Ising model on the ruby lattice, with J₁, J₂, J₃, J₆ and h

The infinite ruby lattice has sites (−1,−1), (2,−1), (1,1), (3,1), (−1,2), (1,3), repeated with periods (5,0) and (0,5), with metric R² = x² + xy + y². Each site has a spin σ = ±1, and H = Σ J σᵢσⱼ − Σ h σᵢ, counting each pair once, with couplings labelled by symmetry class.

class | R² | example | pairs per site
1 | 3 | (2,−1) to (1,1) | 1
2 | 4 | (1,1) to (3,1) | 1
3 | 7 | (4,−1) to (1,1) | 1
6 | 13 | (1,1) to (4,2) | 2

Bound the ground-state energy per site, E₀, for (J₁, J₂, J₃, J₆, h) = (−4, 3, −1, 1, 3), (5, 3, −1, −1, 12), (4, 1, 1, −1, 1), (−6, −2, −5, 6, 4), (6, 4, 4, 1, 17) and (5, 1, 1, −2, 8).

With spatial averages M = ⟨σ⟩ and C = ⟨σᵢσⱼ⟩, the energy per site is E = J₁C₁ + J₂C₂ + J₃C₃ + 2J₆C₆ − hM. An inequality that holds in every state of a small cluster can be averaged over all the cluster's symmetry images. That makes it a linear constraint on these moments in any configuration, periodic or not. Below, a, b, c, … are the values on a cluster's sites, in order, and brackets give the classes of their pairs. Each step adds a constraint that the last optimum violates, and minimizes E again. The steps were picked from a wider search, with the final certificate known.

For (−4, 3, −1, 1, 3), E = −3M − 4C₁ + 3C₂ − C₃ + 2C₆. Term by term, E ≥ −13 at the moments (M, C₁, C₂, C₃, C₆) = (1, 1, −1, 1, −1).
On the pair a (1,1), b (4,2) [in class 6], L₁ = ⟨(1−a)(1−b)⟩ = 1 − 2M + C₆ ≥ 0. It was −2 at the last optimum; now linear programming gives E ≥ −10 at (0, 1, −1, 1, −1).
On the right triangle a (2,−1), b (1,1), c (3,1) [ab in class 1; bc in 2; ac in 3], ⟨(b+c−a)²⟩ = 3 − 2C₁ + 2C₂ − 2C₃ ≥ 1, as the sum is odd, so L₂ = 1 − C₁ + C₂ − C₃ ≥ 0. It was −2; now E ≥ −8 at (0, 1, −1, −1, −1).
On (1,1), (4,2), (1,3) [ac in 2; bc in 3; ab in 6], (a+b+c)² ≥ 1 gives L₃ = 1 + C₂ + C₃ + C₆ ≥ 0. It was −2; now E ≥ −7 at (1, 1, −1, −1, 1).
On (4,−1), (1,1) [in class 3], L₄ = ⟨(1−a)(1−b)⟩ = 1 − 2M + C₃ ≥ 0. It was −2; now E ≥ −19/3 at (1/3, 1, −1/3, −1/3, −1/3).
The certificate is E + 19/3 = (7/6)L₁ + (13/6)L₂ + (5/6)L₃ + (1/3)L₄ + (11/6)(1 − C₁), in which no term is negative. From above, a search of periodic cells suggests σ = −1 only where x − y ≡ 0 mod 3 (18-site cell). Per cell 0 of 18, 12 of 18, 12 of 18 and 24 of 36 pairs are antiparallel, which matches the optimum, so E₀ = −19/3.
Relative to the ordering energy (a uniformly random configuration’s energy minus this one’s), 19/3, the gap went 105%, 58%, 26%, 11%, 0, and dropping one constraint reopens it to 18% (L₁), 58% (L₂), 26% (L₃) or 11% (L₄). For general couplings the multipliers are (8J₆ + h − 2J₂ − 2J₃)/6 on L₁, (4J₂ − 2J₃ − 4J₆ + h)/6 on L₂, (2J₂ + 2J₃ + 4J₆ − h)/6 on L₃, (J₂ + J₃ − 4J₆ + h)/3 on L₄ and (2J₃ + 4J₆ − 6J₁ − 4J₂ − h)/6 on (1 − C₁). Varying J₂ alone, the proof holds for 2 ≤ J₂ ≤ 23/4.

For (5, 3, −1, −1, 12), E = −12M + 5C₁ + 3C₂ − C₃ − 2C₆. With L₁ to L₄, E ≥ −23 at (1, −1, −1, 1, 1).
On (2,−1), (1,1) [in class 1], L₅ = ⟨(1−a)(1−b)⟩ = 1 − 2M + C₁ ≥ 0. It was −2; now E ≥ −11 at (1/2, 0, −1, 0, 1).
On (1,1), (3,1) [in class 2], L₆ = ⟨(1−a)(1−b)⟩ = 1 − 2M + C₂ ≥ 0. It was −1, but (0, −1, −1, 1, 1) still reaches −11.
On the sites of L₃, (a−b+c)² ≥ 1 gives L₇ = 1 + C₂ − C₃ − C₆ ≥ 0. It was −2; now E ≥ −9 at (0, −1, −1, −1, 1).
On (1,1), (4,2), (2,4) [bc in 2; ab, ac in 6], (b+c−a)² ≥ 1 gives L₈ = 1 + C₂ − 2C₆ ≥ 0. It was −2; now E ≥ −8 at (0, −1, −1, 0, 0).
On (1,1), (3,1), (1,3) [all pairs in class 2], (a+b+c)² ≥ 1 gives L₉ = 1 + 3C₂ ≥ 0. It was −2; now E ≥ −23/3 at (1/3, −1/3, −1/3, 1/3, 1/3).
The certificate is E + 23/3 = 5L₅ + L₆ + L₇ + (1/2)L₈ + (1/6)L₉. Take σ = −1 only at (−1,−1), (1,1), (2,4), (3,6), with periods (5,0), (−5,10) (12-site cell). Per cell 8 of 12, 8 of 12, 4 of 12 and 8 of 24 pairs are antiparallel, which matches the optimum, so E₀ = −23/3.
Relative to the ordering energy, 23/3, the gap went 200%, 43%, 43%, 17%, 4.3%, 0, and dropping one constraint reopens it to 122% (L₅), 8.7% (L₆), 8.7% (L₇), 8.7% (L₈) or 4.3% (L₉). As C₁ = −1/3 + L₅ − L₆ + (1/3)L₉, any configuration within ε of E₀ has −1/3 − ε ≤ C₁ ≤ −1/3 + 2ε.

For (4, 1, 1, −1, 1), E = −M + 4C₁ + C₂ + C₃ − 2C₆. With L₁ to L₉, E ≥ −6 at (0, −1, −1/3, −1, 1/3).
On the sites of L₂, (a+b+c)² ≥ 1 gives L₁₀ = 1 + C₁ + C₂ + C₃ ≥ 0. It was −4/3, but (0, −1, 1, −1, 1) still reaches −6.
On (1,1), (3,1), (−1,2) [ac in 1; ab in 2; bc in 6], (a−b+c)² ≥ 1 gives L₁₁ = 1 + C₁ − C₂ − C₆ ≥ 0. It was −2; now E ≥ −14/3 at (0, −1, −1/3, 1/3, 1/3).
The certificate is E + 14/3 = (1/2)L₅ + (2/3)L₈ + L₁₀ + (2/3)L₁₁ + (11/6)(1 + C₁). Take σ = −1 only where y ≡ 1, 4, 7, 8 mod 10 (12-site cell). Per cell 12 of 12, 8 of 12, 4 of 12 and 8 of 24 pairs are antiparallel, which matches the optimum, so E₀ = −14/3.
Relative to the ordering energy, 14/3, the gap went 29%, 29%, 0, and dropping one constraint reopens it to 7.1% (L₅), 29% (L₁₀) or 29% (L₁₁). Dropping just L₈ costs nothing. The simpler choice of σ = −1 only where x ≡ 2, 4 mod 5 (6-site cell) has moments (0, −1, 1, −1, −1), so the certificate's nonzero term is L₈ = 4, and it lies (2/3)·4 = 8/3 above the lower bound.

For (−6, −2, −5, 6, 4), E = −4M − 6C₁ − 2C₂ − 5C₃ + 12C₆. With L₁ to L₁₁, E ≥ −25 at (0, 1, 1, 1, −1).
On the sites of L₁₁, (b+c−a)² ≥ 1 gives L₁₂ = 1 − C₁ − C₂ + C₆ ≥ 0. It was −2; now E ≥ −17 at (0, 0, 0, 1, −1).
On the sites of L₈, (a+b+c)² ≥ 1 gives L₁₃ = 1 + C₂ + 2C₆ ≥ 0. It was −1; now E ≥ −73/5 at (1/5, 1/5, 1/5, 1, −3/5).
On the sites of L₃, (a+b−c)² ≥ 1 gives L₁₄ = 1 − C₂ − C₃ + C₆ ≥ 0. It was −4/5; now E ≥ −25/2 at (1/4, 1/2, 0, 1/2, −1/2).
On a (2,−1), b (4,−1), c (1,1), d (1,3) [ac in 1; ab, cd in 2; bc in 3; ad, bd in 6], ⟨(a+b−c+d−1)²⟩ = 5 − 4M − 2C₁ − 2C₃ + 4C₆ ≥ 1, so L₁₅ = 2 − 2M − C₁ − C₃ + 2C₆ ≥ 0. It was −1/2; now E ≥ −23/2 at (0, 1/2, 0, 1/2, −1/2).
On a (2,−1), b (4,−1), c (1,1), d (3,1), e (1,3) [ac, bd in 1; ab, cd, ce, de in 2; ad, bc in 3; ae, be in 6], ⟨(a+b−c−d+e)²⟩ = 5 − 4C₁ − 4C₃ + 4C₆ ≥ 1, so L₁₆ = 1 − C₁ − C₃ + C₆ ≥ 0. It was −1/2; now E ≥ −53/5 at (1/5, 1/5, 1/5, 1/5, −3/5).
The certificate is E + 53/5 = 2L₁ + (11/5)L₁₂ + (7/5)L₁₃ + (6/5)L₁₄ + (19/5)L₁₆. Take σ = −1 only at (−6,−6), (2,−6), (7,−6), (−2,−4), (6,−4), (8,−4), (−1,−3), (−4,−2), (−3,−1), (1,1), (8,1), (−6,2), (−1,2), (1,3), (6,3), (−1,4), (7,4), (3,6), (4,7), (1,8), with periods (15,0), (0,15) (54-site cell). Per cell 20 of 54, 20 of 54, 20 of 54 and 80 of 108 pairs are antiparallel, and the moments are (7/27, 7/27, 7/27, 7/27, −13/27), so −53/5 ≤ E₀ ≤ −275/27. The gap, (7/5)·(8/27) = 56/135, comes from L₁₃ = 8/27. The search did not close it.
Relative to the ordering energy, 275/27, the gap went 145%, 67%, 43%, 23%, 13%, 4.1%, and dropping one constraint widens it to 47% (L₁₂), 18% (L₁₃), 28% (L₁₄) or 13% (L₁₆). Dropping just L₁ costs nothing. The simpler choice of σ = −1 only where y ≡ 1, 9 mod 10 (12-site cell) has moments (1/3, 1/3, 1/3, 1/3, −1/3), so the certificate's nonzero term is L₁₃ = 2/3, and it lies (7/5)·(2/3) = 14/15 above the lower bound.

For (6, 4, 4, 1, 17), E = −17M + 6C₁ + 4C₂ + 4C₃ + 2C₆. With L₁ to L₁₆, E ≥ −11 at (1/3, −1/3, −1/3, −1/3, −1/3).
On the rectangle a (2,−1), b (4,−1), c (1,1), d (3,1) [ac, bd in 1; ab, cd in 2; ad, bc in 3], ⟨(a+b+c+d−1)²⟩ = 5 − 8M + 4C₁ + 4C₂ + 4C₃ ≥ 1, so L₁₇ = 1 − 2M + C₁ + C₂ + C₃ ≥ 0. It was −2/3; now E ≥ −17/2 at (1/2, 0, 0, 0, 0).
On the sites of L₁₆, ⟨(a+b+c+d+e−2)²⟩ = 9 − 20M + 4C₁ + 8C₂ + 4C₃ + 4C₆ ≥ 1, so L₁₈ = 2 − 5M + C₁ + 2C₂ + C₃ + C₆ ≥ 0. It was −1/2; now E ≥ −25/3 at (1/3, −1/3, 1/3, −1/3, −1/3).
The certificate is E + 25/3 = (5/3)L₁ + (1/3)L₄ + (7/3)L₅ + (10/3)L₁₇ + (1/3)L₁₈. Take σ = −1 only where x + y ≡ 1 mod 5 (6-site cell). Per cell 4 of 6, 2 of 6, 4 of 6 and 8 of 12 pairs are antiparallel, which matches the optimum, so E₀ = −25/3.
Relative to the ordering energy, 25/3, the gap went 32%, 2.0%, 0, and dropping one constraint reopens it to 5.0% (L₁), 8.0% (L₄), 16% (L₅), 11% (L₁₇) or 2.0% (L₁₈). For general couplings the multipliers are (2J₁ − 2J₂ + 2J₃ + 10J₆ − h)/3 on L₁, (J₃ + h − 2J₁ − J₂ − 4J₆)/3 on L₄, (J₁ − J₂ − 2J₃ − 4J₆ + h)/3 on L₅, (4J₁ − J₂ + 4J₃ + 8J₆ − 2h)/3 on L₁₇ and (2J₂ + h − 2J₁ − 2J₃ − 4J₆)/3 on L₁₈. Varying h alone, the proof holds for 16 ≤ h ≤ 22. Below 16 the structure is beaten by σ = −1 only where x ≡ 2, 4 mod 5 (6-site cell), with moments (0, −1, 1, −1, −1). Above 22 it is beaten by σ = −1 only at (1,1), (8,1), (4,2), (1,8), with periods (5,5), (−5,10) (18-site cell), with moments (5/9, 1/9, 1/9, 1/9, 1/3).

For (5, 1, 1, −2, 8), E = −8M + 5C₁ + C₂ + C₃ − 4C₆. With L₁ to L₁₈, E ≥ −33/5 at (2/5, −1/5, 1/5, −1/5, 3/5).
On a (4,−3), b (1,−2), c (6,−2), d (2,−1), e (4,−1), f (−2,1), g (1,1), k (3,1), l (6,1), m (−1,2), o (4,2), p (1,3), r (−3,4), s (−1,4), t (2,4), u (4,4), v (−2,6), w (1,6), add these lines, whose means follow the arrows:
  −2(b + c + f + l + v + w) − 4(d + e + g + k + m + o + p + s + t) → −48M
  4(bd + ce + dg + ek + fm + gm + ko + lo + ps + pt + sv + tw) → 48C₁
  2(gk + gp + kp) − (ad + ae + mr + ou + rs + tu) → 0, in class 2
  2(dk + eg + gs + kt + mp + op) + ab + ac + fr + lu + rv + uw → 18C₃
  −(be + cd + fs + lt + mv + ow) − 3(ag + ak + dp + ep + go + gr + gt + km + ks + ku + pr + pu) → −42C₆
  bg + ck + fg + kl + pv + pw − 2(bf + cl + vw) → 0, in a further class 4, with R² = 9
  am + ao + dr + eu + rt + su − (bp + cp + fk + gl + gw + kv) → 0, in a further class 8, with R² = 25
Over 2¹⁸ states the least sum is −56, so L₁₉ = 28 − 24M + 24C₁ + 9C₃ − 21C₆ ≥ 0. It was −4/5; now E ≥ −137/21 at (3/7, −1/7, 5/21, −1/7, 13/21).
On a cluster of 16 sites, optimized weights (not listed), checked on all 2¹⁶ states, give L₂₀ = 39 − 22M + 29C₁ + 18C₃ − 40C₆ ≥ 0. It was −40/21; now E ≥ −677/105 at (26/105, −53/105, −1/35, 1/35, 17/35).
The certificate is E + 677/105 = (227/70)L₅ + (33/35)L₈ + (2/35)L₁₇ + (2/105)L₁₉ + (3/70)L₂₀. Take σ = −1 only at (4,−13), (1,−12), (−3,−11), (4,−11), (1,−9), (8,−9), (4,−8), (1,−7), (−3,−6), (4,−6), (1,−4), (8,−4), (4,−3), (1,−2), (−6,−1), (−3,−1), (4,−1), (1,1), (−6,2), (4,2), (1,3), (−3,4), (−2,6), (1,6), (3,6), (6,6), (−6,7), (−4,8), (−1,9), (2,9), (4,9), (7,9), (8,11), (4,12), (−4,13), (1,13), (4,14), (−4,16), (1,16), (8,16), with periods (15,0), (−15,30) (108-site cell). Per cell 80 of 108, 56 of 108, 50 of 108 and 56 of 216 pairs are antiparallel, and the moments are (7/27, −13/27, −1/27, 2/27, 13/27), so −677/105 ≤ E₀ ≤ −172/27. The gap, (2/35)·(1/27) + (2/105)·(7/9) + (3/70)·(38/27) = 73/945, comes from L₁₇ = 1/27, L₁₉ = 7/9 and L₂₀ = 38/27. The search did not close it.
Relative to the ordering energy, 172/27, the gap went 3.6%, 2.4%, 1.2%, and dropping one constraint widens it to 22% (L₅), 9.9% (L₈), 1.6% (L₁₇), 1.3% (L₁₉) or 2.4% (L₂₀). The simpler choice of σ = −1 only where y ≡ 1, 4, 7, 8 mod 10 (12-site cell) has moments (0, −1, −1/3, 1/3, 1/3), so the certificate's nonzero term is L₂₀ = 8/3, and it lies (3/70)·(8/3) = 4/35 above the lower bound.

The searches whose results were kept took 2 s.